Casimir bounds for Mn₁₀ as a polyhedron of 12 triangles and 1 hexagon

All 10 sites are Mn²⁺ (s = 5/2). H = Σ J Sᵢ·Sⱼ over 21 bonds (model values, cm⁻¹):
J = 1 on the path 1–2–…–10, 1–6, 1–8, 2–8, 2–9, 3–9, 3–10, 4–10, 5–7, 5–10, 6–8, 7–10, 8–10
Bound E₀, the lowest of its 6.0×10⁷ energies, by splitting H into solvable pieces.

Bounds are rounded outwards (lower ones down, upper ones up). Gaps, the slack and its shares come from the printed numbers.

If H is a sum of pieces, E₀ is at least the sum of their lowest eigenvalues. S(A) sums the spins on the sites A, so S(A)² = Σ s(s+1) + 2Σ Sᵢ·Sⱼ. Two such spins of sizes a and b, coupled to c (written a ⊗ b → c), have S(A)·S(B) = [c(c+1) − a(a+1) − b(b+1)]/2. Images are under the 4 symmetries generated by (1 4)(2 3)(5 6)(8 10) and (1 4)(2 5)(3 6)(7 9)(8 10).

Minimizing each bond, E₀ ≥ −21×(5/2)×(5/2 + 1) = −183.75. That would need S₈·S(1,2,6,7,9,10) = −6×8.75 = −52.5, below its minimum −40.

A star is a site with some of its neighbours. A linear program shares the couplings among stars:
  0.5 S₈·S(1,2,6,7,9,10) ≥ −0.5×(5/2)×(15 + 1) = −20; likewise S₁₀·S(3,4,5,7,8,9)
  0.5 S₂·S(1,3,8,9) ≥ −0.5×(5/2)×(10 + 1) = −13.75; likewise S₃·S(2,4,9,10), S₅·S(4,6,7,10) and S₆·S(1,5,7,8)
  0.5 S₇·S(5,6,8,10) ≥ −0.5×(5/2)×(10 + 1) = −13.75; likewise S₉·S(2,3,8,10)
  0.5 S₁·S(2,6,8) ≥ −0.5×(5/2)×(15/2 + 1) = −10.625; likewise S₄·S(3,5,10)
Pairs in several pieces get their full J: 2×0.5 = 1 on 1–2, 1–8, 2–3, 2–8, 2–9, 7–8, 8–10 (and pairs equivalent by symmetry). So E₀ ≥ −2×20 − 4×13.75 − 2×13.75 − 2×10.625 = −143.75. No weights do better: ⟨Sᵢ·Sⱼ⟩ = −7.5 on 1–2, 1–6, 2–9, 3–4, 3–9, 4–5, 5–7, 6–7; −6.25 on 1–8, 2–3, 2–8, 3–10, 4–10, 5–6, 5–10, 6–8, 7–8, 7–10, 8–9, 9–10; −8.75 on 8–10 obeys all such inequalities at this energy. But it makes S(2,3,9)² = 26.25 + 2×(−6.25 − 2×7.5) = −16.25, below its minimum 0.75.

Adding triangles:
  0.25 S₁·S(2,6) ≥ −0.25×(5/2)×(5 + 1) = −3.75; likewise S₄·S(3,5)
  0.25 S(1,2,8)² ≥ 0.25×(1/2)×(3/2) = 0.1875; likewise S(1,6,8)², S(3,4,10)² and S(4,5,10)²
  0.25 S₂·S(1,3) ≥ −0.25×(5/2)×(5 + 1) = −3.75; likewise S₃·S(2,4), S₅·S(4,6) and S₆·S(1,5)
  0.25 S(2,3,9)² ≥ 0.25×(1/2)×(3/2) = 0.1875; likewise S(5,6,7)²
  0.25 S(2,8,9)² ≥ 0.25×(1/2)×(3/2) = 0.1875; likewise S(3,9,10)², S(5,7,10)² and S(6,7,8)²
  0.25 S(7,8,10)² ≥ 0.25×(1/2)×(3/2) = 0.1875; likewise S(8,9,10)²
Pairs in several pieces get their full J: 0.5 + 2×0.25 = 1 on 1–2, 2–3; 2×0.5 = 1 on 1–8, 2–8, 2–9, 7–8, 8–10 (and pairs equivalent by symmetry). Subtract the squares' s(s+1) terms, 9×8.75 = 78.75. So E₀ ≥ −2×3.75 + 4×0.1875 − 4×3.75 + 2×0.1875 + 4×0.1875 + 2×0.1875 − 78.75 = −99. Bicliques such as S(2,10)·S(3,8,9) gain nothing.

S(A)², S(B)² and S(A)·S(B) commute, so mixed pieces are solvable too, bonded or not:
  (38/125) S₈·S(1,2,4,6,7,9,10) + (9/200) S(1,2,4,6,7,9,10)² is least at 5/2 ⊗ 15/2 → 5: (38/125)×(−85/4) + (9/200)×(255/4) = −2873/800 [2 images]
  −(9/100) S₇·S(1,2,3,4,9) + (1/40) S(1,2,3,4,9)² is least at 5/2 ⊗ 9/2 → 7: −(9/100)×(45/4) + (1/40)×(99/4) = −63/160 [2 images]
  −(143/500) S(1,8)·S(3,4,5) + (43/500) S(1,8)² + (161/1000) S(3,4,5)² is least at 5 ⊗ 7/2 → 17/2: −(143/500)×(35/2) + (43/500)×30 + (161/1000)×(63/4) = 443/4000 [2 images]
  (99/250) S₂·S(1,3,8,9) + (73/1000) S(1,3,8,9)² is least at 5/2 ⊗ 6 → 7/2: (99/250)×(−35/2) + (73/1000)×42 = −483/125 [4 images]
  (159/500) S₇·S(5,6,8,10) + (79/1000) S(5,6,8,10)² is least at 5/2 ⊗ 5 → 5/2: (159/500)×(−15) + (79/1000)×30 = −12/5 [2 images]
  −(27/250) S₈·S(3,4,5,10) + (71/1000) S(3,4,5,10)² is least at 5/2 ⊗ 1 → 7/2: −(27/250)×(5/2) + (71/1000)×2 = −16/125 [2 images]
  (71/500) S(7,9)·S(8,10) + (73/500) S(8,10)² is least at 5 ⊗ 2 → 3: (71/500)×(−12) + (73/500)×6 = −207/250
  −(143/500) S₇·S(1,4) + (73/1000) S(1,4)² is least at 5/2 ⊗ 4 → 13/2: −(143/500)×10 + (73/1000)×20 = −7/5 [2 images]
  −(277/500) S₂·S₆ ≥ −(277/500)×(5/2)×(5/2) = −277/80; likewise S₃·S₅
Pairs in several pieces get their full J: 99/250 + 161/500 + 71/500 + 9/100 + 1/20 = 1 on 1–2; 73/500 + 9/100 + 1/20 − 143/500 = 0 on 1–3; 2×73/500 + 2×9/100 + 2×1/20 − 2×143/500 = 0 on 1–4; 73/500 + 2×9/100 + 1/20 − 9/100 − 143/500 = 0 on 1–7; 38/125 + 43/250 + 2×73/500 + 71/500 + 9/100 = 1 on 1–8; 38/125 + 9/100 − 27/250 − 143/500 = 0 on 1–10; 2×99/250 + 79/500 + 1/20 = 1 on 2–3; 161/500 + 71/500 + 9/100 − 277/500 = 0 on 2–6; 9/100 − 9/100 = 0 on 2–7; 99/250 + 38/125 + 79/500 + 71/500 = 1 on 2–8; 99/250 + 159/500 + 73/500 + 9/100 + 1/20 = 1 on 2–9; 79/500 + 73/500 + 9/100 − 27/250 − 143/500 = 0 on 2–10; 159/500 + 38/125 + 73/500 + 71/500 + 9/100 = 1 on 7–8; 2×9/100 − 2×9/100 = 0 on 7–9; 2×38/125 + 73/250 + 2×79/500 − 2×27/250 = 1 on 8–10 (and pairs equivalent by symmetry). Subtract the squares' s(s+1) terms, (2571/500)×(35/4) = 17997/400. So E₀ ≥ −2×2873/800 − 2×63/160 + 2×443/4000 − 4×483/125 − 2×12/5 − 2×16/125 − 207/250 − 2×7/5 − 2×277/80 − 17997/400 = −41903/500.

Any state's mean energy bounds E₀ from above. A collinear state with 2, 4, 6, 7, 9 down frustrates 1–8, 2–9, 3–10, 5–10, 6–7, 8–10 and gives −15×6.25 + 6×6.25 = −56.25. In a coupled state Sᵢ acts as gᵢS(A) (projection theorem), with g = 1 at first. Joining A to B adds the energy K times the product S(A)·S(B), where K = Σ J gᵢgⱼ over the bonds between them:
  Align S(2,6) to 5: g = 1/2.
  Align S(3,5) to 5: g = 1/2.
  Align S(7,9) to 5: g = 1/2.
  S₁ with S(2,6), 5/2 ⊗ 5 → 5/2: product (8.75 − 8.75 − 30)/2 = −15, K = 2×1×(1/2) = 1, energy −15; g scales by (8.75 − 15)/8.75 = −5/7 and 12/7.
  S(1,2,6) with S₁₀, 5/2 ⊗ 5/2 → 5: product (30 − 8.75 − 8.75)/2 = 6.25, K = 0, energy 0; g scales by 1/2 and 1/2.
  S(1,2,6,10) with S(7,9), 5 ⊗ 5 → 6: product (42 − 30 − 30)/2 = −9, K = 2×1×(3/7)×(1/2) + 2×1×(1/2)×(1/2) = 13/14, energy −117/14; g scales by 1/2 and 1/2.
  S(1,2,6,7,9,10) with S₈, 6 ⊗ 5/2 → 7/2: product (15.75 − 42 − 8.75)/2 = −17.5, K = 1×(−5/28) + 2×1×(3/14) + 3×1×(1/4) = 1, energy −17.5; g scales by (42 − 17.5)/15.75 = 14/9 and −5/9.
  S(1,2,6…10) with S₄, 7/2 ⊗ 5/2 → 6: product (42 − 15.75 − 8.75)/2 = 8.75, K = 1×(7/18) = 7/18, energy 245/72; g scales by (15.75 + 8.75)/42 = 7/12 and 5/12.
  S(1,2,4,6…10) with S(3,5), 6 ⊗ 5 → 1: product (2 − 42 − 30)/2 = −35, K = 2×1×(7/36)×(1/2) + 2×1×(5/12)×(1/2) + 4×1×(49/216)×(1/2) = 115/108, energy −4025/108.
So E₀ ≤ −15 − 117/14 − 17.5 + 245/72 − 4025/108 < −74.722, with S = 1.

method | certified E₀ | relative gap to −79.639
21 bonds | ≥ −183.750 | 131%
+ 188 stars | ≥ −143.750 | 81%
+ 12 triangles | ≥ −99.000 | 24%
+ 21 bicliques | ≥ −99.000 | 24%
19 pieces as above | ≥ −83.806 | 5.2%
best mixed pieces found (0.5 s) | ≥ −83.064 | 4.3%
SDP, ⟨O†O⟩ ≥ 0 for O linear in the spins (16 moments, <0.1 s) | ≥ −97.325 | 22%
SDP, O quadratic (308 moments, 0.3 s) | ≥ −80.492 | 1.1%
collinear | ≤ −56.250 | 29%
coupled | ≤ −74.722 | 6.2%
matrix-product state (80 multiplets kept, S = 2, 4 s) | ≤ −79.639 | 0

Uncertified ⟨Sᵢ·Sⱼ⟩, averaged over images, in the matrix-product state (coupled state in brackets): −6.47 (−7.40) on 1–2, 0.29 (3.26) on 1–8, −5.26 (−3.40) on 2–3, −3.56 (−3.86) on 2–8, −2.54 (−2.95) on 2–9, −4.41 (−3.31) on 7–8, −1.77 (−4.38) on 8–10. The last split's slack, −79.639 + 83.806 = 4.167, divides among its pieces by how far their means in that state (from unrounded correlations) exceed their minima:
piece | mean | minimum | share with images
−0.286 S(1,8)·S(3,4,5) + 0.086 S(1,8)² + 0.161 S(3,4,5)² | 0.555 | 443/4000 | 21%
0.396 S₂·S(1,3,8,9) + 0.073 S(1,3,8,9)² | −3.684 | −3.864 | 17%
0.318 S₇·S(5,6,8,10) + 0.079 S(5,6,8,10)² | −2.11 | −2.4 | 14%
−0.108 S₈·S(3,4,5,10) + 0.071 S(3,4,5,10)² | 0.115 | −0.128 | 12%
−0.286 S₇·S(1,4) + 0.073 S(1,4)² | −1.18 | −1.4 | 11%
0.142 S(7,9)·S(8,10) + 0.146 S(8,10)² | −0.46 | −0.828 | 9%
0.304 S₈·S(1,2,4,6,7,9,10) + 0.045 S(1,2,4,6,7,9,10)² | −3.43 | −2873/800 | 8%
−0.554 S₂·S₆ | −3.325 | −3.4625 | 7%
−0.09 S₇·S(1,2,3,4,9) + 0.025 S(1,2,3,4,9)² | −0.349 | −63/160 | 2%
Rounding makes the shares total 101%.